Raising a lower bound a few operators at a time: 7 electrons in 6 orbitals of nitrogen difluoride with its F1–N and N–F3 bonds stretched to 2.55 Å

Nitrogen difluoride (F₂N, SMILES F[N]F, with its heavy atoms numbered from the left), with its F1–N and N–F3 bonds stretched from 1.33 to 2.55 Å. We keep 7 electrons in 6 localized ROHF/6-31G orbitals of the doublet, and freeze the other 18. Filled in the mean field: 1 = p(F3), 2 = σ(F1–N), 3 = σ(N–F3). Half filled: 4 = p(N). Empty: 5 = σ*(F1–N), 6 = σ*(N–F3).

Let a_p and b_p remove an up and a down electron from orbital p, and E_pq = a_p†a_q + b_p†b_q. Then H = Σ h_pq E_pq + ½ Σ (pq|rs) (E_pq E_rs − δ_qr E_ps) is defined by these rounded integrals, with h_pq = h_qp and (pq|rs) = (qp|rs) = (rs|pq). Any others are set to zero. That can drop small repulsion integrals, apart from their mean field, which we add to h. With that and the rounding, this H is only a model of the active space. Energies are in millihartree.
h11 = −3188, h22 = −2162, h33 = −2951, h44 = −2615, h55 = −2312, h66 = −2859, h14 = 9, h25 = 347, h26 = 9, h35 = 13, h36 = 276, h56 = 7
(11|11) = 918, (11|22) = 159, (11|33) = 566, (11|44) = 202, (11|55) = 175, (11|66) = 458, (22|22) = 523, (22|33) = 237, (22|44) = 371, (22|55) = 495, (22|66) = 291, (33|33) = 523, (33|44) = 371, (33|55) = 291, (33|66) = 495, (44|44) = 763, (44|55) = 500, (44|66) = 500, (55|55) = 536, (55|66) = 376, (66|66) = 536
(13|13) = 26, (16|16) = 18, (23|23) = 5, (24|24) = 13, (25|25) = 262, (26|26) = 8, (34|34) = 13, (35|35) = 8, (36|36) = 262, (45|45) = 24, (46|46) = 24, (56|56) = 16
(11|14) = −14, (11|23) = 5, (11|25) = −33, (11|26) = −4, (11|35) = −7, (11|36) = −289, (11|56) = 5, (22|14) = 3, (22|25) = 106, (22|26) = 4, (22|35) = 4, (22|36) = 95, (33|14) = −4, (33|25) = −95, (33|26) = −4, (33|35) = −4, (33|36) = −106, (44|14) = 7, (44|23) = −6, (44|25) = −212, (44|26) = −2, (44|35) = 2, (44|36) = 212, (44|56) = −7, (55|14) = 4, (55|23) = −2, (55|25) = −16, (55|26) = 3, (55|35) = 3, (55|36) = 143, (55|56) = −3, (66|23) = −2, (66|25) = −143, (66|26) = −3, (66|35) = −3, (66|36) = 16, (66|56) = −3
(13|16) = −22, (14|25) = −2, (14|36) = 8, (23|25) = 5, (23|26) = 6, (23|35) = −6, (23|36) = −5, (23|56) = −8, (24|45) = −18, (25|26) = 4, (25|36) = −78, (25|56) = 6, (26|35) = −8, (26|56) = −11, (34|46) = 18, (35|36) = 4, (35|56) = 11, (36|56) = −6

E₀ is the lowest energy of this finite-basis H for N↑ = 4 up and N↓ = 3 down electrons. Write u_p = a_p†a_p and d_p = b_p†b_p for the occupations. ⟨H⟩ is linear in the moments, the expectation values of normal-ordered products, which make up the reduced density matrices (RDMs). As H is real, we can take the state to be real, so that a product and its adjoint have the same moment. Minimizing ⟨H⟩ over all values of the moments that meet a chosen set of necessary conditions is a semidefinite program, and gives a lower bound (the variational 2-RDM method, or bootstrap).

The N-representability conditions that we impose are:
- Sum rules: ⟨(N↑ − 4)X⟩ = ⟨(N↓ − 3)X⟩ = 0, where X is 1, a_p†a_q or b_p†b_q.
- Box bounds: a product of occupations has a moment between 0 and 1, and any other moment is within ±0.5.
- ⟨A†A⟩ ≥ 0 for each single operator A that is a product of one or two creators or annihilators.
- The square O†O has ⟨O†O⟩ ≥ 0 for every real combination O of the operators in a chosen basis, so that their moment matrix ⟨A†B⟩ is positive semidefinite. It has a block for each way of changing N↑ and N↓: a†a (with b†b and 1), a†b, b†a, aa, ba, bb, a†a†, a†b†, b†b†, a, b, a† and b†. Complete blocks give the P (pair), Q (hole pair) and G (particle–hole) conditions.

This H is small enough to diagonalize, so we do that first. To make a trial state, we take the main kets of the exact lowest state, and optimize and round their amplitudes. This trial state, which we don't normalize, gives an upper bound. In its kets, pq creates the singlet pair a_p†b_q† + a_q†b_p†, pp creates a_p†b_p†, and a lone p creates a_p†.
ψ = 100|11 22 33 4⟩ − 70|11 22 66 4⟩ − 70|11 33 55 4⟩ − 52|11 22 34 6⟩ + 52|11 24 33 5⟩ + 48|11 55 66 4⟩ + 39|11 26 35 4⟩ − 36|11 24 66 5⟩ + 36|11 34 55 6⟩ − 11|11 22 36 4⟩ + 11|11 25 33 4⟩ + 11|11 25 36 4⟩ − 8|11 25 66 4⟩ + 8|11 36 55 4⟩ − 7|11 25 46 3⟩ − 7|11 36 45 2⟩ − 3|11 22 35 4⟩ + 3|11 26 33 4⟩
Its energy is U ≈ −12004.221. The orbitals hold 2.00, 1.25, 1.25, 1.00, 0.75 and 0.75 electrons. By the gap we mean U minus the lower bound, and by a gain or loss a rise or fall of the lower bound. We also solve with complete blocks beforehand, and use that bound and E₀ to judge our progress and decide when to stop.

We start with the operators that come nearest to annihilating ψ, those whose ⟨A†A⟩ in ψ is under 0.5 times its average over all states with this number and spin:
Block a†a: a1†a2, a1†a3, a1†a4, a1†a5, a1†a6, b1†b2, b1†b3, b1†b4, b1†b5, b1†b6, b2†b4, b2†b6, b3†b4, b3†b5, d4
Block a†b: a1†b1, a1†b2, a1†b3, a1†b4, a1†b5, a1†b6, a2†b4, a3†b4, a4†b2, a4†b3, a4†b5, a4†b6, a5†b4, a5†b5, a6†b4, a6†b6
Block b†a: b1†a1, b1†a2, b1†a3, b1†a4, b1†a5, b1†a6, b2†a2, b2†a6, b3†a3, b3†a5
Block aa: a5a2, a6a3, a6a5
Block ba: b5a2, b6a3, b4a4, b2a5, b4a5, b6a5, b3a6, b4a6, b5a6
Block bb: b4b2, b5b2, b4b3, b6b3, b5b4, b6b4, b6b5
Block a†a†: a1†a2†, a1†a3†, a1†a4†, a1†a5†, a1†a6†
Block a†b†: a1†b1†, a1†b2†, a1†b3†, a1†b4†, a1†b5†, a1†b6†, a2†b1†, a3†b1†, a4†b1†, a4†b4†, a5†b1†, a5†b2†, a6†b1†, a6†b3†
Block b†b†: b1†b2†, b1†b3†, b1†b4†, b1†b5†, b1†b6†
Block b: b4
Block a†: a1†
Block b†: b1†
The bound is then −16480.

At each step we look for single operators or small groups that would rule out the current minimizer, and shortlist them, mainly by cheap estimates that use ψ. We try each candidate by solving again, and keep the one that raises the bound most per operator. Those that we show or work through are picked afterwards: the winner, and a sample that favours large gains and violations. Choices are made before rounding, and ties or very near ties are broken arbitrarily. Gains, losses and computed bounds follow from the rounded gaps, so a very small gain or loss shows as zero. Moments, matrix entries, weights and other diagnostics are each rounded from unrounded values, so they can disagree in the last digits, or show as zero when small. Numbers are computed in floating point unless they are called proved. Proved bounds are rounded outwards, and the windows between them come from the printed numbers. By the minimizer we mean the optimal moments, taken near their analytic centre if they aren't unique.

The dual solution is a certificate: it writes ⟨H⟩ as the bound plus nonnegative terms, such as weighted squares. A term's slack is its value in ψ, so the slacks add up to the gap and show where the bound, or ψ, falls short. In a tight certificate, an operator's square can therefore have a large weight only if the operator nearly annihilates ψ. A certificate's split into squares isn't unique, so squares that we quote in different places can come from different splits.

Step 1. The gap is 4476. We try 30 candidates, and show 9.
Terms with most slack, taking at most one from each block: 335(0.5 − ⟨u3b3†b6⟩) has 186; 335(0.5 + ⟨u2b2†b5⟩) has 186.
(a) The minimizer has ⟨d1⟩ = 0.02 (1.00 in ψ), ⟨u3b1†b4⟩ = 0.5 (0.00 in ψ; coefficient −8 in ⟨H⟩, counting every term with this moment), ⟨b1†b4⟩ = −0.38 (0.00 in ψ; coefficient 18 in ⟨H⟩), ⟨d4⟩ = 0.98, ⟨u3d1⟩ = 0.02 and ⟨u3d4⟩ = 0.87. For O = a3†b1 + 0.9 a3†b4,
⟨O†O⟩ = [⟨d1⟩ − ⟨u3d1⟩] + 0.81[⟨d4⟩ − ⟨u3d4⟩] + 1.8[⟨b1†b4⟩ − ⟨u3b1†b4⟩] = 0.00 + 0.09 − 1.58 = −1.49, against 0.39 in ψ.
Adding a3†b1 would constrain ⟨a1†b1†b3a3⟩, ⟨a1†b1†b6a3⟩ and ⟨a3†b4†b1a6⟩, whose box-bound terms have slack 26 + 22 + 8 = 56. It gains 64.
(b) The minimizer has ⟨a2†a6†a5a3⟩ = −0.5 (0.11 in ψ; coefficient 140 in ⟨H⟩) and ⟨a3†a6⟩ = −0.25 (0.23 in ψ; coefficient 552 in ⟨H⟩). For A = a2†a3†, B = a2†a6† and C = a3†a5†,
⟨A†A⟩ = 1 − ⟨u2⟩ − ⟨u3⟩ + ⟨u2u3⟩ = 0
⟨A†B⟩ = −⟨a3†a6⟩ + ⟨u2a3†a6⟩ = 0.75, ⟨B†B⟩ = 1 − ⟨u2⟩ − ⟨u6⟩ + ⟨u2u6⟩ = 0
⟨A†C⟩ = ⟨a2†a5⟩ − ⟨u3a2†a5⟩ = 0.75, ⟨B†C⟩ = ⟨a2†a6†a5a3⟩ = −0.5, ⟨C†C⟩ = 1 − ⟨u3⟩ − ⟨u5⟩ + ⟨u3u5⟩ = 0
So O = A − 0.9B − 0.9C has ⟨O†O⟩ = −3.5, against 0.92 in ψ.
Adding a2†a3†, a2†a6† and a3†a5† would constrain ⟨a2†a6†a5a3⟩, ⟨u2a3†a6⟩ and ⟨u3a2†a5⟩, whose box-bound terms have slack 85 + 26 + 13 = 124. They gain 185, though none of them helps alone.
(c) The minimizer has ⟨u2b2†b5⟩ = −0.5 (0.05 in ψ; coefficient 212 in ⟨H⟩), ⟨a2†b5†b2a5⟩ = −0.50 (−0.03 in ψ; coefficient 524 in ⟨H⟩), ⟨d2a2†a5⟩ = −0.5 (−0.19 in ψ; coefficient 212 in ⟨H⟩), ⟨u2d2⟩ = 0.31, ⟨u2d5⟩ = 0.47 and ⟨u5d2⟩ = 0.53. For O = b2a2 + 0.9 b5a2 + 0.9 b2a5,
⟨O†O⟩ = ⟨u2d2⟩ + 0.81⟨u2d5⟩ + 0.81⟨u5d2⟩ + 1.8⟨u2b2†b5⟩ + 1.8⟨d2a2†a5⟩ + 1.62⟨a2†b5†b2a5⟩ = 0.31 + 0.38 + 0.43 − 0.90 − 0.90 − 0.81 = −1.49, against 0.27 in ψ.
Adding b2a2 would constrain ⟨u2b2†b5⟩, ⟨d2a2†a5⟩, ⟨a2†b2†b6a3⟩ and ⟨a2†b2†b3a6⟩, whose box-bound terms have slack 186 + 86 + 6 + 6 = 284. It gains 292.
Gains from other candidates: b3†b1 → 32; b6†b4 → 4; b3a3 → 269; b3a5 → 56; b5a5 → 84; a3†b3† → 195.
We keep b2a2, which takes a pair from σ(F1–N). To see why b2a5 and b2a2 go together, note that b2a5|11 24 33 5⟩ = −b2a2|11 22 33 4⟩ and b2a5|11 25 33 4⟩ = b2a2|11 22 33 4⟩. In ψ, |11 24 33 5⟩, |11 25 33 4⟩ and |11 22 33 4⟩ have amplitudes 52, 11 and 100, so they cancel in b2a5 + 0.41 b2a2. Its square averages to 0.013 in ψ, against 0.090 for b2a5 alone. The new certificate has b2a2 in the square of b5a2 + 0.83 b2a5 + 0.54 b2a2 + 0.04 b6a3 + …, with weight 312, and its cross terms with b2a2 supply all of the coefficient 12 of ⟨a2†b2†b6a3⟩ in ⟨H⟩.

Step 2. The gap is 4184. We try 30 candidates, and show 10.
(a) The minimizer has ⟨d1⟩ = 0.01 (1.00 in ψ), ⟨u3b1†b4⟩ = 0.5 (0.00 in ψ; coefficient −8 in ⟨H⟩), ⟨b1†b4⟩ = −0.43 (0.00 in ψ; coefficient 18 in ⟨H⟩), ⟨d4⟩ = 0.99, ⟨u3d1⟩ = 0.01 and ⟨u3d4⟩ = 0.74. For O = a3†b1 + 0.9 a3†b4,
⟨O†O⟩ = [⟨d1⟩ − ⟨u3d1⟩] + 0.81[⟨d4⟩ − ⟨u3d4⟩] + 1.8[⟨b1†b4⟩ − ⟨u3b1†b4⟩] = 0.00 + 0.20 − 1.67 = −1.47, against 0.39 in ψ.
Adding a3†b1 would constrain ⟨a1†b1†b3a3⟩, ⟨a1†b1†b6a3⟩ and ⟨a3†b4†b1a6⟩, whose box-bound terms have slack 26 + 22 + 8 = 56. It gains 63.
(b) The minimizer has ⟨a3†a6⟩ = −0.25 (0.23 in ψ; coefficient 552 in ⟨H⟩), ⟨d3a3†a6⟩ = 0.5 (0.19 in ψ; coefficient −212 in ⟨H⟩), ⟨u3⟩ = 0.75, ⟨u6⟩ = 0.59, ⟨d3⟩ = 0.55, ⟨u3d3⟩ = 0.30 and ⟨u6d3⟩ = 0.55. For O = a3†b3† − 0.8 a6†b3†,
⟨O†O⟩ = [1 − ⟨u3⟩ − ⟨d3⟩ + ⟨u3d3⟩] + 0.64[1 − ⟨u6⟩ − ⟨d3⟩ + ⟨u6d3⟩] − 1.6[⟨d3a3†a6⟩ − ⟨a3†a6⟩] = 0.00 + 0.26 − 1.20 = −0.94, against 0.30 in ψ.
Adding a3†b3† would constrain ⟨d3a3†a6⟩, ⟨a1†b1†b3a3⟩ and ⟨a3†b3†b2a5⟩, whose box-bound terms have slack 75 + 26 + 6 = 107. It gains 186.
(c) The minimizer has ⟨u3b3†b6⟩ = 0.5 (−0.05 in ψ; coefficient −212 in ⟨H⟩), ⟨a3†b6†b3a6⟩ = −0.50 (−0.03 in ψ; coefficient 524 in ⟨H⟩) and ⟨u3d6⟩ = 0.45. For O = b3a3 − 0.9 b6a3 − 0.8 b3a6,
⟨O†O⟩ = ⟨u3d3⟩ + 0.81⟨u3d6⟩ + 0.64⟨u6d3⟩ − 1.8⟨u3b3†b6⟩ − 1.6⟨d3a3†a6⟩ + 1.44⟨a3†b6†b3a6⟩ = 0.30 + 0.36 + 0.35 − 0.90 − 0.80 − 0.72 = −1.41, against 0.29 in ψ.
Adding b3a3 would constrain ⟨u3b3†b6⟩, ⟨d3a3†a6⟩, ⟨a2†b5†b3a3⟩, ⟨a3†b3†b2a5⟩ and ⟨a2†b2†b3a3⟩, whose box-bound terms have slack 186 + 75 + 6 + 6 + 5 = 278. It gains 269.
Gains from other candidates: b3†b1 → 33; b5a3 → 33; b5a5 → 154; b6a6 → 63; a2†a3†, a2†a6† and a3†a5† → 184; a2†b2† → 26; a5†b5† → 114.
We keep b3a3, which takes a pair from σ(N–F3). Note that b3a6|11 22 34 6⟩ = −b3a3|11 22 33 4⟩ and b3a6|11 22 36 4⟩ = b3a3|11 22 33 4⟩. In ψ, |11 22 34 6⟩, |11 22 36 4⟩ and |11 22 33 4⟩ have amplitudes −52, −11 and 100, so they cancel in b3a6 − 0.41 b3a3. Its square averages to 0.013 in ψ, against 0.090 for b3a6 alone. The new certificate has b3a3 in the square of b6a3 + 0.76 b3a6 − 0.58 b3a3 + 0.04 b5a2 + …, with weight 288, and its cross terms with b3a3 supply all of the coefficient −12 of ⟨a2†b5†b3a3⟩ in ⟨H⟩.

Step 3. The gap is 3915. We try 30 candidates, and show 10.
(a) The minimizer has ⟨u6b3†b6⟩ = 0.5 (−0.13 in ψ; coefficient 32 in ⟨H⟩), ⟨u6⟩ = 0.72 (0.46 in ψ), ⟨d3⟩ = 0.55, ⟨d6⟩ = 0.45, ⟨u6d3⟩ = 0.55, ⟨u6d6⟩ = 0.17 and ⟨b3†b6⟩ = −0.26. For O = a6†b6† − 0.8 a6†b3†,
⟨O†O⟩ = [1 − ⟨u6⟩ − ⟨d6⟩ + ⟨u6d6⟩] + 0.64[1 − ⟨u6⟩ − ⟨d3⟩ + ⟨u6d3⟩] − 1.6[⟨u6b3†b6⟩ − ⟨b3†b6⟩] = 0.00 + 0.18 − 1.22 = −1.04, against 0.41 in ψ.
Adding a6†b6† would constrain ⟨u6b3†b6⟩, ⟨a1†b1†b6a6⟩ and ⟨a5†b2†b6a6⟩, whose box-bound terms have slack 59 + 18 + 11 = 88. It gains 131.
(b) The minimizer has ⟨a3†b3†b5a5⟩ = −0.5 (0.00 in ψ; coefficient 16 in ⟨H⟩), ⟨a2†b2†b3a3⟩ = −0.39 (0.00 in ψ; coefficient 10 in ⟨H⟩), ⟨a2†b2†b5a5⟩ = −0.5 (−0.33 in ψ; coefficient 524 in ⟨H⟩), ⟨u2d2⟩ = 0.42, ⟨u3d3⟩ = 0.42 and ⟨u5d5⟩ = 0.00. For O = b5a5 + 0.7 b2a2 + 0.7 b3a3,
⟨O†O⟩ = ⟨u5d5⟩ + 0.49⟨u2d2⟩ + 0.49⟨u3d3⟩ + 1.4⟨a2†b2†b5a5⟩ + 1.4⟨a3†b3†b5a5⟩ + 0.98⟨a2†b2†b3a3⟩ = 0.00 + 0.21 + 0.21 − 0.70 − 0.70 − 0.38 = −1.36, against 0.24 in ψ.
Adding b5a5 would constrain ⟨a2†b2†b5a5⟩, ⟨u5b2†b5⟩, ⟨d5a2†a5⟩, ⟨a3†b6†b5a5⟩ and 2 more, whose box-bound terms have slack 87 + 59 + 17 + 11 + 19 = 193. It gains 199.
(c) The minimizer has ⟨d3b1†b4⟩ = 0.5 (0.00 in ψ; coefficient −8 in ⟨H⟩), ⟨d4⟩ = 0.99 (0.20 in ψ), ⟨b1†b4⟩ = −0.41 (0.00 in ψ; coefficient 18 in ⟨H⟩), ⟨d1⟩ = 0.01, ⟨d1d3⟩ = 0 and ⟨d3d4⟩ = 0.55. For O = b3†b4† + 0.8 b1†b3†,
⟨O†O⟩ = [1 − ⟨d3⟩ − ⟨d4⟩ + ⟨d3d4⟩] + 0.64[1 − ⟨d1⟩ − ⟨d3⟩ + ⟨d1d3⟩] + 1.6[⟨b1†b4⟩ − ⟨d3b1†b4⟩] = 0.01 + 0.28 − 1.46 = −1.17, against 0.26 in ψ.
Adding b3†b4† would constrain ⟨b1†b6†b4b3⟩ and ⟨d3b1†b4⟩, whose box-bound terms have slack 8 + 4 = 12. It gains 16. The new minimizer satisfies this square mainly by moving ⟨d3b1†b4⟩ from 0.5 to −0.47.
Gains from other candidates: b3†b1 → 33; a3†b1 → 64; b3a5 → 53; b6a6 → 177; b6b2 and b5b3 → 142; a2†a3†, a2†a6† and a3†a5† → 196; a3†b4† → 17.
We keep b5a5, which takes a pair from σ*(F1–N). Note that b5a5|11 33 55 4⟩ = b2a2|11 22 33 4⟩. These kets have amplitudes −70 and 100 in ψ, so they cancel in b5a5 + 0.7 b2a2. Its square averages to 0.0003 in ψ, against 0.23 for b5a5 alone. The new certificate has b5a5 in the square of b2a2 + b5a5 + 0.23 b2a5 + 0.21 b5a2 + …, with weight 208, and its cross terms with b5a5 supply 414 of the coefficient 524 of ⟨a2†b2†b5a5⟩ in ⟨H⟩.

In tables, O combines the new operators, and perhaps some already in the basis, so that its square has a negative average at the minimizer.

Step 4. The gap is 3716. We try 29 candidates, and show 6.
Slack in each block or other part of the certificate, leaving out any that rounds to zero: box bounds 2833, single operators 780, a†a 1, a†b 38, b†a 7, aa 1, ba 32, bb 24.
The off-diagonal moments that lower the minimizer's energy most, relative to ψ, are ⟨u4a2†a5⟩ = 0.5 (−0.23 in ψ; coefficient −388 in ⟨H⟩), ⟨u4a3†a6⟩ = −0.5 (0.23 in ψ; coefficient 388 in ⟨H⟩) and ⟨a3†a6⟩ = −0.25 (0.23 in ψ; coefficient 552 in ⟨H⟩).
The minimizer has ⟨u6b3†b6⟩ = 0.5 (−0.13 in ψ; coefficient 32 in ⟨H⟩), ⟨u6⟩ = 0.49, ⟨d3⟩ = 0.49, ⟨d6⟩ = 0.48, ⟨u6d3⟩ = 0.49, ⟨u6d6⟩ = 0 and ⟨b3†b6⟩ = −0.29. For O = a6†b6† − 0.7 a6†b3†,
⟨O†O⟩ = [1 − ⟨u6⟩ − ⟨d6⟩ + ⟨u6d6⟩] + 0.49[1 − ⟨u6⟩ − ⟨d3⟩ + ⟨u6d3⟩] − 1.4[⟨u6b3†b6⟩ − ⟨b3†b6⟩] = 0.03 + 0.25 − 1.11 = −0.83, against 0.42 in ψ.
Adding a6†b6† would constrain ⟨u6b3†b6⟩, ⟨a1†b1†b6a6⟩ and ⟨a5†b2†b6a6⟩, whose box-bound terms have slack 57 + 18 + 11 = 86. It gains 108.
Other candidates:
add | O | ⟨O†O⟩ | in ψ | gain
a2†b2 | a2†b2 − a5†b5 | −0.88 | 0.12 | 79
b6a6 | b6a6 + 0.7 b2a2 + 0.7 b5a5 | −1.4 | 0.25 | 273
b6b2, b5b3 | b6b2 + b5b3 − b6b5 | −2.9 | 0.32 | 135
a2†b2† | a2†b2† + a5†b2† | −1.2 | 0.33 | 89
a2†b5† | a2†b5† + a5†b2† | −0.88 | 0.040 | 84
We keep b6a6, which takes a pair from σ*(N–F3). Note that b6a6|11 22 66 4⟩ = b3a3|11 22 33 4⟩. These kets have amplitudes −70 and 100 in ψ, so they cancel in b6a6 + 0.7 b3a3. Its square averages to 0.0003 in ψ, against 0.23 for b6a6 alone. The new certificate has b6a6 in the square of b3a3 + 0.98 b6a6 − 0.22 b3a6 − 0.19 b6a3 + …, with weight 219, and its cross terms with b6a6 supply 427 of the coefficient 524 of ⟨a3†b3†b6a6⟩ in ⟨H⟩.

Step 5. The gap is 3443. We try 33 candidates, and show 11.
(a) The minimizer has ⟨a3†b5†b6a5⟩ = −0.5 (−0.02 in ψ; coefficient 22 in ⟨H⟩), ⟨u3d5⟩ = 0.33 and ⟨u5d6⟩ = 0.05. For O = b6a5 + 0.8 b5a3,
⟨O†O⟩ = ⟨u5d6⟩ + 0.64⟨u3d5⟩ + 1.6⟨a3†b5†b6a5⟩ = 0.05 + 0.21 − 0.80 = −0.54, against 0.25 in ψ.
Adding b5a3 would constrain ⟨d5a3†a6⟩, ⟨a3†b5†b6a5⟩, ⟨a3†b5†b6a6⟩, ⟨a2†b2†b5a3⟩ and 2 more, whose box-bound terms have slack 99 + 11 + 6 + 5 + 9 = 130. It gains 55.
(b) The minimizer has ⟨b2†b6†b5b3⟩ = −0.5 (0.08 in ψ; coefficient 140 in ⟨H⟩), ⟨d6b2†b5⟩ = 0.5 (0.05 in ψ; coefficient −264 in ⟨H⟩), ⟨d5b3†b6⟩ = −0.5 (−0.05 in ψ; coefficient 264 in ⟨H⟩), ⟨d2d6⟩ = 0.15, ⟨d3d5⟩ = 0.09 and ⟨d5d6⟩ = 0.01. For O = b6b5 − 0.9 b6b2 − 0.9 b5b3,
⟨O†O⟩ = ⟨d5d6⟩ + 0.81⟨d2d6⟩ + 0.81⟨d3d5⟩ − 1.8⟨d6b2†b5⟩ + 1.8⟨d5b3†b6⟩ + 1.62⟨b2†b6†b5b3⟩ = 0.01 + 0.12 + 0.07 − 0.90 − 0.90 − 0.81 = −2.41, against 0.25 in ψ.
Adding b6b2 and b5b3 would constrain ⟨b2†b6†b5b3⟩, ⟨d6b2†b5⟩ and ⟨d5b3†b6⟩, whose box-bound terms have slack 82 + 38 + 38 = 158. They gain 119, and separately they gain 34 and 33.
(c) The minimizer has ⟨a3†a6⟩ = −0.5 (0.23 in ψ; coefficient 552 in ⟨H⟩) and ⟨a3†b6†b3a6⟩ = −0.5 (−0.03 in ψ; coefficient 524 in ⟨H⟩). For A = a3†b3†, B = a3†b6† and C = a6†b3†,
⟨A†A⟩ = 1 − ⟨u3⟩ − ⟨d3⟩ + ⟨u3d3⟩ = 0.04
⟨A†B⟩ = −⟨b3†b6⟩ + ⟨u3b3†b6⟩ = 0.61, ⟨B†B⟩ = 1 − ⟨u3⟩ − ⟨d6⟩ + ⟨u3d6⟩ = 0.14
⟨A†C⟩ = −⟨a3†a6⟩ + ⟨d3a3†a6⟩ = 0.64, ⟨B†C⟩ = ⟨a3†b6†b3a6⟩ = −0.5, ⟨C†C⟩ = 1 − ⟨u6⟩ − ⟨d3⟩ + ⟨u6d3⟩ = 0.31
So O = A − 0.9B − 0.8C has ⟨O†O⟩ = −2.5, against 0.09 in ψ.
Adding a3†b3† and a3†b6† would constrain ⟨a1†b1†b3a3⟩, ⟨a1†b1†b6a3⟩, ⟨a3†a6⟩ and ⟨a3†b6†b3a6⟩, whose box-bound terms have slack 26 + 22 + 13 + 5 = 66. They gain 361, and separately they gain 92 and 61.
Gains from other candidates: u4 → 7; b3†b6 → 17; a3†b1 → 65; b5a3 and b3a5 → 133; b3a5 → 65; b3b2 → 41; b6b2 → 34; a3†b3† → 92.
We keep a3†b3† and a3†b6†. Note that a3†b6†|11 22 34 6⟩ = a3†b3†|11 22 66 4⟩ and a3†b6†|11 22 36 4⟩ = −a3†b3†|11 22 66 4⟩. In ψ, |11 22 34 6⟩, |11 22 36 4⟩ and |11 22 66 4⟩ have amplitudes −52, −11 and −70, so they cancel in a3†b6† − 0.59 a3†b3†. Its square averages to 0.013 in ψ, against 0.090 for a3†b6† alone. The new certificate has a3†b3† in the square of a3†b6† + 0.86 a6†b3† − 0.66 a3†b3† − 0.17 a1†b1† + …, with weight 235, and its cross terms with a3†b3† supply 309 of the coefficient 552 of ⟨b3†b6⟩ in ⟨H⟩.

Step 6. The gap is 3082. We try 33 candidates, and show 4.
Terms with most slack: 236⟨u1d1⟩ has 236; the square of b1a1 with weight 236 has 236; 210(0.5 − ⟨u4a2†a5⟩) has 153.
Gains from some candidates: a2†a5, u4, b2†b5 and b6†b3 → 535; a2†b2 → 101; b6a2 → 54; b2a3 → 28.
A larger group can help where its members can't. So when progress is slow, we may also add many of a block's operators at once, and repeatedly drop those that the certificate needs least. Of the groups along the way that are small enough for one step (never over 14) and keep over 15% of the gain that the pruning starts with, we take the one that gains most per operator. Blocks that are hardly violated or lack fewer than four operators are left out. A dash means that the operators added gain too little to be worth pruning, or that pruning left no such group.
block | lowest eigenvalue if complete | missing operators | gain from all | group left by pruning | its gain | per operator
a†a | −6.3 | 58 | 3043 | 1, u2, a2†a5, a3†a6, u4, a5†a2, u5, d2, b2†b5, b3†b6, b5†b2, d5, b6†b3 | 2123 | 163
a†b | −2.8 | 20 | 1392 | a2†b2, a2†b3, a2†b5, a2†b6, a3†b6, a5†b2, a5†b3, a5†b6, a6†b3 | 833 | 93
b†a | −2.2 | 26 | 977 | b2†a3, b2†a4, b2†a5, b3†a2, b3†a6, b4†a4, b5†a3, b5†a4, b5†a5, b5†a6, b6†a2, b6†a3, b6†a5, b6†a6 | 769 | 55
aa | −1.5 | 12 | 244 | – | – | –
ba | −3.3 | 23 | 1056 | b3a2, b6a2, b2a3, b5a3, b2a4, b5a4, b3a5, b2a6 | 793 | 99
bb | −1.1 | 8 | 339 | b3b2, b6b2, b5b3 | 255 | 85
a†a† | −1.7 | 10 | 503 | a2†a3†, a2†a6†, a3†a5†, a5†a6† | 365 | 91
a†b† | −3.1 | 20 | 1795 | a2†b2†, a2†b5†, a5†b5†, a6†b6† | 757 | 189
b†b† | −1.4 | 10 | 306 | – | – | –
b | −0.28 | 5 | 4 | – | – | –
a† | −0.55 | 5 | 81 | – | – | –
b† | −0.043 | 5 | 4 | – | – | –
We keep a2†b2†, a2†b5†, a5†b5† and a6†b6†.

Step 7. The gap is 2325. We try 36 candidates, and show 7.
Off the diagonal, the energy is lowered most by ⟨d1b3†b6⟩ = 0.49 (−0.19 in ψ; coefficient −534 in ⟨H⟩), ⟨u4a2†a5⟩ = 0.5 (−0.23 in ψ; coefficient −388 in ⟨H⟩) and ⟨u4a3†a6⟩ = −0.5 (0.23 in ψ; coefficient 388 in ⟨H⟩).
Gains from some candidates: a3a2, a6a2 and a5a3 → 287; b6a2 → 35; b2a3 → 54; b3b2 → 59; a2†a6† and a3†a5† → 69; a2†b6† → 29; a3†b4† → 16.
We again try pruning whole blocks.
block | lowest eigenvalue if complete | missing operators | gain from all | group left by pruning | its gain | per operator
a†a | −6.5 | 58 | 2315 | 1, a2†a5, a3†a6, u4, a6†a3, b2†b5, b3†b6, b6†b3 | 1114 | 139
a†b | −2.7 | 20 | 969 | a2†b3, a2†b5, a2†b6, a3†b1, a3†b2, a3†b5, a5†b2, a5†b3, a5†b6, a6†b1, a6†b2, a6†b5 | 548 | 46
b†a | −2.4 | 26 | 653 | b2†a3, b2†a5, b3†a2, b4†a2, b4†a4, b4†a5, b5†a2, b5†a3, b5†a5, b5†a6, b6†a2, b6†a3, b6†a5, b6†a6 | 561 | 40
aa | −1.7 | 12 | 333 | a3a2, a6a2, a5a3 | 287 | 96
ba | −2.7 | 23 | 788 | b3a2, b6a2, b2a3, b5a3, b3a5, b2a6 | 581 | 97
bb | −1.2 | 8 | 329 | b3b2, b6b2, b5b3 | 208 | 69
a†a† | −1.6 | 10 | 361 | a2†a3†, a2†a4†, a2†a6†, a3†a4†, a3†a5†, a4†a5†, a4†a6†, a5†a6† | 351 | 44
a†b† | −2.9 | 16 | 1038 | a2†b3†, a2†b6†, a3†b2†, a3†b5†, a5†b3†, a5†b6†, a6†b2†, a6†b5† | 670 | 84
b†b† | −1.2 | 10 | 325 | b2†b3†, b2†b6†, b3†b5†, b5†b6† | 201 | 50
b | −0.12 | 5 | 2 | – | – | –
a† | −0.27 | 5 | 4 | – | – | –
b† | −0.12 | 5 | 2 | – | – | –
We keep the constant, a2†a5, a3†a6, u4, a6†a3, b2†b5, b3†b6 and b6†b3.

Step 8. The gap is 1211. We try 30 candidates, and show 13.
Terms with most slack: 77⟨u1d1⟩ has 77; the square of b1a1 with weight 77 has 77.
(a) The minimizer has ⟨u3u6⟩ = 0.85 (0.14 in ψ), ⟨d5a3†a6⟩ = −0.5 (0.07 in ψ; coefficient 286 in ⟨H⟩), ⟨u6⟩ = 0.90 and ⟨d5⟩ = 0.58. For O = a3†a6 + 0.6 d5,
⟨O†O⟩ = [⟨u6⟩ − ⟨u3u6⟩] + 0.36⟨d5⟩ + 1.2⟨d5a3†a6⟩ = 0.05 + 0.21 − 0.60 = −0.34, against 0.50 in ψ.
Adding d5 would constrain ⟨d5a3†a6⟩, ⟨d5b3†b6⟩ and ⟨d5b1†b4⟩, whose box-bound terms have slack 54 + 38 + 4 = 96. It gains 132.
(b) The minimizer has ⟨u5a3†a6⟩ = −0.5 (0.10 in ψ; coefficient 264 in ⟨H⟩), ⟨u5b3†b5⟩ = −0.5 (0.00 in ψ; coefficient 6 in ⟨H⟩), ⟨u5⟩ = 0.62, ⟨d3d5⟩ = 0.49 and ⟨a3†b5†b3a6⟩ = −0.02. For O = a3†a6 + 0.9 u5 + 0.9 b3†b5,
⟨O†O⟩ = [⟨u6⟩ − ⟨u3u6⟩] + 0.81⟨u5⟩ + 0.81[⟨d5⟩ − ⟨d3d5⟩] + 1.8⟨u5a3†a6⟩ + 1.8⟨a3†b5†b3a6⟩ + 1.62⟨u5b3†b5⟩ = 0.05 + 0.50 + 0.07 − 0.90 − 0.04 − 0.81 = −1.13, against 1.0 in ψ.
Adding u5 would constrain ⟨u5a3†a6⟩, ⟨u5b3†b6⟩, ⟨u5b1†b4⟩ and ⟨u5a1†a4⟩, whose box-bound terms have slack 44 + 40 + 4 + 4 = 92. It gains 135.
(c) The minimizer has ⟨u2b5†b6⟩ = −0.5 (0.00 in ψ; coefficient 0 in ⟨H⟩), ⟨a2†b5†b2a6⟩ = −0.5 (0.00 in ψ; coefficient 8 in ⟨H⟩), ⟨a2†b6†b2a6⟩ = −0.5 (0.04 in ψ; coefficient 16 in ⟨H⟩), ⟨u2d5⟩ = 0.13, ⟨u2d6⟩ = 0.37 and ⟨u6d2⟩ = 0.43. For O = b5a2 + 0.8 b6a2 + 0.8 b2a6,
⟨O†O⟩ = ⟨u2d5⟩ + 0.64⟨u2d6⟩ + 0.64⟨u6d2⟩ + 1.6⟨u2b5†b6⟩ + 1.6⟨a2†b5†b2a6⟩ + 1.28⟨a2†b6†b2a6⟩ = 0.13 + 0.24 + 0.28 − 0.80 − 0.80 − 0.64 = −1.59, against 0.40 in ψ.
Adding b6a2 and b2a6 would constrain ⟨d6a2†a5⟩, ⟨u6b2†b5⟩, ⟨a2†b6†b5a6⟩, ⟨a5†b6†b2a6⟩ and 11 more, whose box-bound terms have slack 43 + 27 + 11 + 10 + 48 = 139. They gain 74, and separately they gain 34 and 29.
Gains from other candidates: a2†a3 → 29; a3†a2 → 29; a5†a6 → 32; u6 → 95; b5†b6 → 42; d6 → 83; a4†b4 → 35; b3a2 → 15; a2†b3† → 11; a3†b5† → 21.
We keep u5, which counts the up electrons in σ*(F1–N).

Step 9. The gap is 1076. We try 30 candidates, and show 6.
Slack by part: box bounds 722, single operators 203, a†a 88, a†b 7, b†a 5, aa 1, ba 13, bb 5, a†b† 32.
Off the diagonal, the energy is lowered most by ⟨u1b3†b6⟩ = 0.18 (−0.19 in ψ; coefficient −578 in ⟨H⟩), ⟨b2†b5⟩ = −0.11 (0.19 in ψ; coefficient 694 in ⟨H⟩), ⟨d1b3†b6⟩ = 0.15 (−0.19 in ψ; coefficient −534 in ⟨H⟩) and ⟨d6a2†a5⟩ = 0.5 (−0.07 in ψ; coefficient −286 in ⟨H⟩).
add | O | ⟨O†O⟩ | in ψ | gain
a2†a3 | a2†a3 + 0.9 a2†a5 − 0.7 b3†b6 | −1.4 | 0.51 | 29
a3†a2 | a3†a2 − a3†a6 | −1.1 | 0.57 | 28
u6 | b2†b6 − 0.7 u6 + 0.6 b2†b5 | −0.65 | 0.38 | 102
d5 | d5 + 0.8 a3†a6 + 0.7 a6†a3 + 0.7 b1†b4 | −1.5 | 0.94 | 125
a2†b6† | a2†b6† + 0.9 a2†b2† + 0.8 a5†b5† | −1.7 | 0.28 | 21
a3†b5†, a5†b3† | a3†b5† − 0.9 a3†b3† + 0.8 a5†b3† | −2.4 | 0.68 | 48
We keep d5, which counts the down electrons in σ*(F1–N).

Step 10. The gap is 951. We try 31 candidates, and show 10.
(a) The minimizer has ⟨a2†b6†b2a3⟩ = −0.5 (0.04 in ψ; coefficient 12 in ⟨H⟩), ⟨d2d6⟩ = 0.40 (0.15 in ψ), ⟨u3⟩ = 0.86, ⟨d6⟩ = 0.48 and ⟨u2u3⟩ = 0.38. For O = b2†b6 + 0.7 a2†a3,
⟨O†O⟩ = [⟨d6⟩ − ⟨d2d6⟩] + 0.49[⟨u3⟩ − ⟨u2u3⟩] + 1.4⟨a2†b6†b2a3⟩ = 0.08 + 0.24 − 0.70 = −0.38, against 0.31 in ψ.
Adding a2†a3 would constrain ⟨a2†b6†b2a3⟩, ⟨a2†b5†b2a3⟩, ⟨a2†b3†b6a3⟩, ⟨a2†b6†b3a3⟩ and 4 more, whose box-bound terms have slack 6 + 5 + 5 + 5 + 8 = 29. It gains 29.
(b) The minimizer has ⟨b1†b5†b4b2⟩ = 0.38 (0.00 in ψ; coefficient 4 in ⟨H⟩), ⟨u6b2†b5⟩ = 0.5 (0.08 in ψ; coefficient −286 in ⟨H⟩), ⟨u6b1†b4⟩ = 0.40 (0.00 in ψ; coefficient 0 in ⟨H⟩), ⟨u6⟩ = 0.67, ⟨d4⟩ = 0.54, ⟨d5⟩ = 0.52, ⟨d1d4⟩ = 0.13 and ⟨d2d5⟩ = 0.00. For O = b1†b4 + b2†b5 − 0.9 u6,
⟨O†O⟩ = [⟨d4⟩ − ⟨d1d4⟩] + [⟨d5⟩ − ⟨d2d5⟩] + 0.81⟨u6⟩ − 2⟨b1†b5†b4b2⟩ − 1.8⟨u6b1†b4⟩ − 1.8⟨u6b2†b5⟩ = 0.41 + 0.52 + 0.54 − 0.76 − 0.72 − 0.90 = −0.91, against 0.48 in ψ.
Adding u6 would constrain ⟨u6a2†a5⟩ and ⟨u6b2†b5⟩, whose box-bound terms have slack 49 + 37 = 86. It gains 105.
(c) The minimizer has ⟨u2b5†b6⟩ = −0.5 (0.00 in ψ; coefficient 0 in ⟨H⟩), ⟨a2†b5†b2a3⟩ = −0.5 (0.00 in ψ; coefficient 10 in ⟨H⟩), ⟨u2d5⟩ = 0.10, ⟨u2d6⟩ = 0.48 and ⟨u3d2⟩ = 0.33. For O = b5a2 + 0.8 b6a2 + 0.8 b2a3,
⟨O†O⟩ = ⟨u2d5⟩ + 0.64⟨u2d6⟩ + 0.64⟨u3d2⟩ + 1.6⟨u2b5†b6⟩ + 1.6⟨a2†b5†b2a3⟩ + 1.28⟨a2†b6†b2a3⟩ = 0.10 + 0.31 + 0.21 − 0.80 − 0.80 − 0.64 = −1.62, against 0.46 in ψ.
Adding b6a2 and b2a3 would constrain ⟨d6a2†a5⟩, ⟨a2†b6†b5a6⟩, ⟨u2b2†b6⟩, ⟨a2†b6†b2a3⟩ and 8 more, whose box-bound terms have slack 54 + 11 + 7 + 6 + 26 = 104. They gain 57, and separately they gain 35 and 13.
Gains from other candidates: a2†a6 → 14; a3†a2 → 29; u3 → 55; d6 → 89; a4†b4 → 26; b6a2 and b2a6 → 78; a3†b5† → 20.
We keep u6, which counts the up electrons in σ*(N–F3).

Step 11. The gap is 846. We try 30 candidates, and show 10.
(a) The minimizer has ⟨a2†b4†b2a4⟩ = −0.5 (0.09 in ψ; coefficient 26 in ⟨H⟩), ⟨a2†b4†b5a4⟩ = 0.5 (0.19 in ψ; coefficient −36 in ⟨H⟩), ⟨u2d4⟩ = 0.11, ⟨u4d2⟩ = 0.34, ⟨u4d5⟩ = 0.24 and ⟨u4b2†b5⟩ = 0.19. For O = b4a2 + 0.7 b2a4 − 0.7 b5a4,
⟨O†O⟩ = ⟨u2d4⟩ + 0.49⟨u4d2⟩ + 0.49⟨u4d5⟩ + 1.4⟨a2†b4†b2a4⟩ − 1.4⟨a2†b4†b5a4⟩ − 0.98⟨u4b2†b5⟩ = 0.11 + 0.17 + 0.12 − 0.70 − 0.70 − 0.19 = −1.19, against 0.23 in ψ.
Adding b4a2, b2a4 and b5a4 would constrain ⟨a4†b5†b4a5⟩, ⟨a2†b4†b2a4⟩, ⟨a2†b4†b5a4⟩ and ⟨a4†b2†b4a5⟩, whose box-bound terms have slack 25 + 15 + 11 + 10 = 61. They gain 57, and separately they gain 0, 5 and 9.
(b) The minimizer has ⟨d6a2†a5⟩ = 0.5 (−0.07 in ψ; coefficient −286 in ⟨H⟩) and ⟨d6b2†b5⟩ = 0.5 (0.05 in ψ; coefficient −264 in ⟨H⟩). For A = d6, B = a2†a5, C = b2†b5 and D = 1,
⟨A†A⟩ = ⟨d6⟩ = 0.44
⟨A†B⟩ = ⟨d6a2†a5⟩ = 0.5, ⟨B†B⟩ = ⟨u5⟩ − ⟨u2u5⟩ = 0.53
⟨A†C⟩ = ⟨d6b2†b5⟩ = 0.5, ⟨B†C⟩ = ⟨a2†b5†b2a5⟩ = 0.04, ⟨C†C⟩ = ⟨d5⟩ − ⟨d2d5⟩ = 0.57
⟨A†D⟩ = ⟨d6⟩ = 0.44, ⟨B†D⟩ = ⟨a2†a5⟩ = −0.03, ⟨C†D⟩ = ⟨b2†b5⟩ = 0.04, ⟨D†D⟩ = 1
So O = A − 0.6B − 0.5C − 0.3D has ⟨O†O⟩ = −0.48, against 0.36 in ψ.
Adding d6 would constrain ⟨d6a2†a5⟩ and ⟨d6b2†b5⟩, whose box-bound terms have slack 54 + 38 = 92. It gains 97.
Gains from other candidates: a2†a3 → 31; a3†a2 → 32; a4†b4 → 28; b3a2 → 15; b3a2, b6a2 and b2a6 → 96; b6a2 → 37; b6a2 and b2a6 → 70; a3†b5† and a5†b3† → 47.
We keep d6, which counts the down electrons in σ*(N–F3).

Step 12. The gap is 749. We try 31 candidates, and show 10.
(a) The minimizer has ⟨d2b1†b4⟩ = −0.5 (0.00 in ψ; coefficient 6 in ⟨H⟩), ⟨b1†b3†b6b4⟩ = −0.35 (0.00 in ψ; coefficient 16 in ⟨H⟩), ⟨d2b3†b6⟩ = −0.44 (−0.14 in ψ; coefficient 178 in ⟨H⟩), ⟨d2⟩ = 0.43, ⟨d3⟩ = 0.78, ⟨d4⟩ = 0.56, ⟨d1d4⟩ = 0.01 and ⟨d3d6⟩ = 0.04. For O = d2 + 0.9 b1†b4 + 0.7 b6†b3,
⟨O†O⟩ = ⟨d2⟩ + 0.81[⟨d4⟩ − ⟨d1d4⟩] + 0.49[⟨d3⟩ − ⟨d3d6⟩] + 1.8⟨d2b1†b4⟩ + 1.4⟨d2b3†b6⟩ + 1.26⟨b1†b3†b6b4⟩ = 0.43 + 0.45 + 0.36 − 0.90 − 0.62 − 0.44 = −0.72, against 0.70 in ψ.
Adding d2 would constrain ⟨d2b1†b4⟩, whose box-bound term has slack 5. It gains 46.
(b) The minimizer has ⟨d1b3†b6⟩ = 0.33 (−0.19 in ψ; coefficient −534 in ⟨H⟩) and ⟨d1⟩ = 0.39 (1.00 in ψ). For A = d1, B = b3†b6, C = a2†a5 and D = b6†b3,
⟨A†A⟩ = ⟨d1⟩ = 0.39
⟨A†B⟩ = ⟨d1b3†b6⟩ = 0.33, ⟨B†B⟩ = ⟨d6⟩ − ⟨d3d6⟩ = 0.22
⟨A†C⟩ = ⟨d1a2†a5⟩ = −0.32, ⟨B†C⟩ = ⟨a2†b6†b3a5⟩ = 0.20, ⟨C†C⟩ = ⟨u5⟩ − ⟨u2u5⟩ = 0.55
⟨A†D⟩ = ⟨d1b3†b6⟩ = 0.33, ⟨B†D⟩ = 0, ⟨C†D⟩ = ⟨a2†b3†b6a5⟩ = 0.43, ⟨D†D⟩ = ⟨d3⟩ − ⟨d3d6⟩ = 0.74
So O = A − 0.9B + 0.8C − 0.6D has ⟨O†O⟩ = −1.0, against 1.6 in ψ.
Adding d1 would constrain ⟨d1d6⟩, whose box-bound term has slack 2. It gains 56.
Gains from other candidates: a2†a3 → 32; a3†a2 → 34; a3†a5, a6†a2 and b3†b2 → 60; a5†a3 → 17; b4a2, b2a4 and b5a4 → 67; a3†b2† → 13; a3†b5† → 18; a5†b3† → 17.
We keep d1, which counts the down electrons in p(F3). The new certificate has d1 in the square of u4 − 0.85 d1 + 0.65 b3†b6 + 0.62 b6†b3 − 0.96 + …, with weight 83, and its cross terms with d1 supply −180 of the coefficient −534 of ⟨d1b3†b6⟩ in ⟨H⟩.

Steps 13 to 20, showing only what we keep:
step | gap | add | O | ⟨O†O⟩ | in ψ | gain
13 | 693 | u1 | u1 − 0.7 b3†b6 + 0.6 a2†a5 | −1.0 | 1.2 | 132
14 | 561 | u2 | a1†a4 + u2 + 0.7 b3†b5 | −1.2 | 0.70 | 45
15 | 516 | d2 | d2 + 0.9 b1†b4 − 0.7 u2 | −0.64 | 0.25 | 77
16 | 439 | a4†b4 | a4†b4 − a5†b5 | −0.90 | 0.29 | 37
17 | 402 | a3†a2 | a3†a2 − 0.8 a3†a6 − 0.6 b3†b6 | −1.3 | 0.51 | 33
18 | 369 | a5†a6 | a5†a6 − 0.8 b2†b6 + 0.5 d2 | −0.90 | 0.44 | 28
19 | 341 | a5†a2 | a1†a4 − a5†a2 − 0.8 a3†a2 | −1.2 | 0.66 | 32
20 | 309 | a2†b5, a3†b6 | a3†b6 + 0.7 a2†b5 − 0.6 a5†b5 | −1.1 | 0.13 | 54

With 32 operators added, the bound is −12259.0 and the gap is 254.8. We stop here to keep the program small.

Gains from completing one block: a†a → 245.1; a†b → 153.9; b†a → 116.2; aa → 0.6; ba → 191.4; bb → 8.5; a†a† → 4.5; a†b† → 201.9; b†b† → 5.4.
Completing every block, which gives all of P, Q and G, would leave a gap of 5.46. Adding the T1 and T2 conditions as well, ⟨O†O + OO†⟩ ≥ 0 for every cubic O, would leave 0.885.

Call an orbital full if it holds over 1.5 electrons in ψ, empty if under 0.5, and otherwise half-full. This is what the bound loses when a whole class of operators is taken out of the basis, leaving aside the constant and any linear operators:
takes electrons from | puts them into | operators | loss
full | full | 4 | 114
half-full | full | 20 | 122
half-full | half-full | 38 | 2247
half-full, half-full | – | 23 | 64
– | full, half-full | 20 | 46
– | full, full | 1 | 88
– | half-full, half-full | 9 | 255

The sum-of-squares certificate for the conditions that we chose, rounded to rational numbers and verified in exact arithmetic, proves E₀ ≥ −12259.1. These are some of its main squares:
weight | operator | slack
232 | a2†b2† + 0.91 a2†b5† + 0.78 a5†b2† + 0.56 a5†b5† + … | 2
227 | u4 + 0.84 d4 + 0.66 u5 − 1.35 + … | 17
137 | a3†b3† − 0.66 a6†b3† − 0.66 a3†b6† + 0.52 a6†b6† + … | 0.1
115 | b2a2 + 0.86 b5a5 + 0.63 b2a5 + 0.23 b5a2 + … | 2
74 | a3†a6 − 0.57 u1 + 0.49 a6†a3 − 0.46 d1 + … | 5
49 | u5 + 0.76 u2 − 0.53 d6 − 1.15 + … | 4

With the trial state, we have proved −12259.1 ≤ E₀ ≤ −12004.2, a window of 254.9. Our earlier diagonalization gave E₀ ≈ −12004.9, so the lower bound is off by 254.2 and the upper by 0.7.